12 repelling beads joined by 14 springs

Classical beads a to l move in a plane. Each of the springs ab, bc, bg, bh, cd, de, dj, dl, ef, ej, ek, fg, gh, gi has the energy r²/2, and each of the 66 pairs of beads adds −ln r, r being their distance. Springs can cross. Enclose the lowest energy E₀.

Bounds are rounded outwards (lower ones down, upper ones up), the best c down, and energies in other dimensions up. Gaps come from the printed bounds.

For any w > 0, −ln r ≥ m(w) − wr²/2 with m = (1 + ln w)/2, and equality at w = 1/r². Giving each pair a weight w leaves Σ m(w) plus a quadratic form in the positions, with the matrix Ω = L − L(w), where L is the springs' graph Laplacian and L(w) that of the weights. So Ω ⪰ 0 proves E₀ ≥ Σ m(w).

Equal weights. The degrees are 1, 4, 2, 4, 4, 2, 4, 2, 1, 2, 1, 1, and det(λ − L) = λ(λ − 2)(λ² − 6λ + 4)(λ² − 6λ + 6)(λ³ − 6λ² + 8λ − 2)(λ³ − 8λ² + 14λ − 6). Its lowest nonzero root, 0.3249, must cover the eigenvalue 12w of L(w), so w = 0.02707 (rounded down) and E₀ ≥ −86.11.

Paths. There are 14, 22, 17, 11, 2 pairs at graph distances D = 1, 2, 3, 4, 5. Try w = c/D². By Cauchy–Schwarz a pair's r² is at most D times the sum of r² along a shortest path, so it loads each spring there by c/D, shared equally among such paths. The loads, divided by c, are
bc cd ef fg: 1 + 4/2 + (13/2)/3 + (11/2)/4 + 1/5 = 6.7417
bg de: 1 + 4/2 + (9/2)/3 + 2/4 + 1/5 = 5.2
ab dl ek gi: 1 + 3/2 + 3/3 + 3/4 + 1/5 = 4.45
bh dj ej gh: 1 + 2/2 + 1/3 + (3/2)/4 = 2.7083
Loads up to 1 keep Ω ⪰ 0, so c ≈ 0.1483. The unrounded c gives m ≈ −0.4542, −1.1473, −1.5528, −1.8404, −2.0636 and E₀ ≥ −82.37. Testing Ω directly allows c = 0.2089, for −71.07.

Free weights. E is convex in the Gram matrix of the beads, so its minimum in 11 dimensions is easy to find, and its unrounded distances give the best w, here rounded down.
pairs | D | r | w | m
ab dl ek gi | 1 | 2.068 | 0.233 | −0.2284
bc cd ef fg | 1 | 2.812 | 0.126 | −0.5357
bg de | 1 | 2.126 | 0.221 | −0.2548
bh dj ej gh | 1 | 1.433 | 0.486 | 0.1392
ac cl fi fk | 2 | 4.264 | 0.0549 | −0.9511
ag bi dk el | 2 | 3.905 | 0.0655 | −0.8629
ah hi jk jl | 2 | 2.618 | 0.145 | −0.4655
bd eg | 2 | 5.506 | 0.0329 | −1.2071
bf ce cg df | 2 | 3.856 | 0.0672 | −0.8500
ch cj fh fj | 2 | 4.059 | 0.0606 | −0.9017
ad bl ei gk | 3 | 7.076 | 0.0199 | −1.4585
af ci ck fl | 3 | 5.923 | 0.0285 | −1.2789
ai kl | 3 | 5.160 | 0.0375 | −1.1417
be dg | 3 | 5.902 | 0.0287 | −1.2754
bj dh eh gj | 3 | 6.554 | 0.0232 | −1.3818
cf | 3 | 3.275 | 0.0932 | −0.6865
ae bk di gl | 4 | 7.813 | 0.0163 | −1.5583
aj hk hl ij | 4 | 8.285 | 0.0145 | −1.6168
al ik | 4 | 8.318 | 0.0144 | −1.6203
hj | 4 | 7.428 | 0.0181 | −1.5059
ak il | 5 | 9.788 | 0.0104 | −1.7830
Ω has the diagonal 0.36, 2.68, 1.232, 2.68, 2.68, 1.232, 2.68, 0.523, 0.36, 0.523, 0.36, 0.36, and exact elimination finds only the positive pivots 0.360, 1.05, 0.676, 1.67, 2.41, 0.851, 1.46, 0.08, 0.002, 0.136, 0.002. So E₀ ≥ −64.559. Weights of 14 digits (0.01 s) give −64.470918, and with the best of 150 descents in 2D,
−64.470918 ≤ E₀ ≤ −64.470917.

Relative to the spring energy, which the virial theorem fixes at 33, the gap is 66% with equal weights, 54% with paths, 20% with the best c and under 0.0001% with free weights. The relaxed optimum spans 2 dimensions (numerically), with Σx² = 127, 36.5 along its principal axes. In 1D the best found is −50.258.